Barta's bound for the Heisenberg model on a 14-site fragment of the simple cubic lattice

For 14 spins 1/2, H = Σ Sᵢ·Sⱼ over 17 bonds: 1–3, 1–8, 2–3, 2–10, 3–4, 3–5, 4–11, 5–6, 7–8, 7–10, 7–12, 8–9, 8–13, 9–11, 9–14, 12–13, 13–14. Bound the lowest energy E with total Sᶻ = 0, and the step from E to the lowest energy with Sᶻ = 1.

Bounds are rounded outwards (lower ones down, upper ones up) unless marked “about”. Errors and the step's range come from the printed bounds.

Rotating the sublattice {1,2,4,5,7,9,13} by π about z (Marshall) makes every exchange element −1/2, so E ≥ min Hψ/ψ for any ψ > 0 on the 3432 configurations with 7 spins down. By Lieb–Mattis the ground state has spin (7 − 7)/2 = 0, so E is its energy. If a counts antiparallel bonds, ψ = 1 has Hψ/ψ = 4.25 − a. As a is at most 17 and averages 17×2×7×7/(14×13) = 119/13, −12.75 ≤ E ≤ −4.903.

Take ψ = tᵃ with t = 1.3. Exchanging an antiparallel bond's spins adds −½t^(the change in a) to the diagonal energy. The worst configuration at each a:
a | configurations | down spins of the worst | Hψ/ψ
17 | 2 | {1,2,4,5,7,9,13} | −4.25 − ½(t⁻¹ + 2t⁻² + 6t⁻³ + 5t⁻⁴ + 3t⁻⁵) ≥ −7.872
16 | 2 | {1,2,4,6,7,9,13} | −3.75 − ½(t + 5t⁻² + 6t⁻³ + t⁻⁴ + 3t⁻⁵) ≥ −7.824
15 | 4 | {1,4,5,7,9,10,13} | −3.25 − ½(t² + 2t⁻¹ + 4t⁻² + 5t⁻³ + t⁻⁴ + 2t⁻⁵) ≥ −7.630
14 | 42 | {3,4,6,8,9,10,12} | −2.75 − ½(t + 1 + 4t⁻¹ + 5t⁻² + 3t⁻³) ≥ −7.601
13 | 114 | {2,4,5,7,8,9,13} | −2.25 − ½(t⁴ + 7t⁻¹ + 5t⁻²) ≥ −7.850
12 | 208 | {2,4,6,7,8,9,13} | −1.75 − ½(t⁴ + t + 2 + 6t⁻¹ + 2t⁻²) ≥ −7.728
11 | 460 | {1,2,4,6,7,8,9} | −1.25 − ½(t⁵ + 3t + 1 + 2t⁻¹ + 4t⁻²) ≥ −7.510
10 | 630 | {1,4,5,7,8,9,10} | −0.75 − ½(t⁵ + t³ + t² + t + 1 + 2t⁻¹ + 3t⁻²) ≥ −7.357
9 | 672 | {1,4,6…10} | −0.25 − ½(t⁵ + t³ + 2t² + 2t + 1 + t⁻¹ + t⁻²) ≥ −7.376
8 | 648 | {1,5,7…11} | 0.25 − ½(t⁵ + 2t³ + 3t² + 1 + t⁻¹) ≥ −7.224
7 | 350 | {1,6…11} | 0.75 − ½(t⁵ + t⁴ + 2t³ + 2t² + t) ≥ −7.072
6 | 208 | {1,2,7…11} | 1.25 − ½(t⁵ + 2t³ + 3t²) ≥ −5.339
5 | 72 | {2,3,4,5,7,10,12} | 1.75 − ½(t⁵ + t⁴ + t³ + t² + t) ≥ −4.129
4 | 14 | {2,3,5,6,7,10,12} | 2.25 − ½(t⁵ + t³ + 2t²) ≥ −2.395
3 | 6 | {2…6,10,11} | 2.75 − ½(t⁴ + 2t³) ≥ −0.876
So E ≥ −7.872. Raising t worsens the row a = 13, and lowering it a = 17. Numerically, those values of a hold 19% and 12% of the true state's weight.

For comparison, H is the sum of the stars of 2 and 3 bonds around {1,2,4,5,7,9,13}, with the minima −(2 + 2)/4 and −(3 + 2)/4, so E ≥ −4×1 − 3×1.25 = −7.75.

The eigenvector certifies −6.95221 ≤ E ≤ −6.95220. Barta's and Rayleigh's bounds, each optimized, with parameters counted after symmetry and errors relative to that upper end:
  tᵃ (1 parameter): −7.850 (13%) and −6.555 (5.7%)
  a factor per bond (11 parameters, 0.1 s): −7.524 (8.2%) and −6.796 (2.2%)
  + pairs at distance 2 (27 parameters, 0.4 s): −7.333 (5.5%) and −6.874 (1.1%)
  + all pairs (45 parameters, 0.7 s): −7.164 (3.0%) and −6.921 (0.45%)
Rayleigh's best t is about 1.514, and at its unrounded value Barta's bound is about −12.4.

With 6 spins down, such functions give [−6.827, −6.495]. So by them alone the singlet–triplet gap lies between −6.827 + 6.921 = 0.094 and −6.495 + 7.164 = 0.669. That sector's eigenvector certifies [−6.52203, −6.52202], and the two eigenvectors narrow the difference to [0.43017, 0.43019].